An electron around a charged core in a spherical shell with Neumann walls: local-energy bounds

In effective atomic units, H = −½∇² − 1/r acts in the 3D continuum region 2 < r < 6, with ∂ψ/∂r = 0 at r = 2 and ∂ψ/∂r = 0 at r = 6. Bound E, the lowest level with ℓ = 2, from both sides. Levels are counted within that sector.

Bounds, including intermediate ones, are rounded outwards (lower ones down, upper ones up). Gaps and shortfalls come from the printed numbers.

Since −1/r ≥ −0.5, and the lowest level without it is at least 0.1514, E ≥ −0.3486.

Put r = 2 + 4x and write the radial function as f(x)/r. On 0 < x < 1,
  Hf = [−(1 + 4x + 4x²)f″ + (8 − 32x)f]/(32 + 128x + 128x²).
The boundary conditions are f′(0) = 2f(0) and f′(1) = (2/3)f(1). If f > 0 inside, E lies between the extremes of the local energy e = Hf/f (Barta).

Degree 1 allows:
  f = 1 + 2x,
  f′ = 2,
  f″ = 0,
  e = (1 − 2x − 8x²)/(4 + 24x + 48x² + 32x³).
Expand both polynomials in x^j(1 − x)^(3 − j):
j | numerator | denominator | ratio
0 | 1 | 4 | 0.250
1 | 1 | 36 | 0.028
2 | −9 | 108 | −0.083
3 | −9 | 108 | −0.083
The denominators are positive, so f has no other zero and e is a weighted mean of the ratios. Rows 2 and 0, rounded outwards, prove −0.084 ≤ E ≤ 0.250.

Degree 4 does better:
  f = 2 + 4x + 10x² − 10x³ + 3x⁴,
  f′ = 4 + 20x − 30x² + 12x³,
  f″ = 20 − 60x + 36x²,
  e = (−1 − 13x + 19x² − 76x³ + 50x⁴ − 24x⁵)/(16 + 96x + 272x² + 368x³ + 24x⁴ − 224x⁵ + 96x⁶).
Expand both polynomials in x^j(1 − x)^(6 − j):
j | numerator | denominator | ratio
0 | −1 | 16 | −0.0625
1 | −19 | 192 | −0.0990
2 | −61 | 992 | −0.0615
3 | −150 | 2736 | −0.0548
4 | −209 | 3960 | −0.0528
5 | −147 | 2592 | −0.0567
6 | −45 | 648 | −0.0694
Rows 1 and 4, rounded outwards, prove −0.0990 ≤ E ≤ −0.0527. Subdivision sharpens that to −0.0764 ≤ E ≤ −0.0566, with e least near x = 0.08.

The next level in the sector is Δ ≈ 0.444 higher. Polynomials fitted to flatten e about a numerical solution's energy, checked exactly, give:
degree | lower | upper | gap/Δ | seconds
3 | −0.092 | −0.027 | 0.15 | 0.006
5 | −0.0662 | −0.0571 | 0.020 | 0.008
7 | −0.0628 | −0.0611 | 0.0038 | 0.01
9 | −0.06210 | −0.06188 | 5.0e-4 | 0.01
12 | −0.0619961 | −0.0619877 | 1.9e-5 | 0.02
15 | −0.06199208 | −0.06199179 | 6.5e-7 | 0.03

At E ≈ −0.06199 the eigenfunction's series begins 1 + 2x + 4.99x² − 7.34x³ + 12.2x⁴, and f/2 begins 1 + 2x + 5x² − 5x³ + 1.5x⁴. The printed f of degree 4 has ⟨r⟩ ≈ 4.787, against 4.789 for the eigenfunction (both uncertified). Its bounds are 0.045 Δ apart, while its mean energy is only 3.0e-5 Δ above E (from unrounded values). The comparison bound falls short of the best upper bound by 0.65 Δ (potential's minimum).

Local-energy bounds on the lowest level at four values of ℓ:
ℓ | lower | upper
0 | −0.24471 | −0.24470
1 | −0.17550 | −0.17549
2 | −0.06200 | −0.06199
3 | 0.07868 | 0.07869
So E lies above the lowest levels of ℓ = 0 and 1, and below every level of ℓ = 3.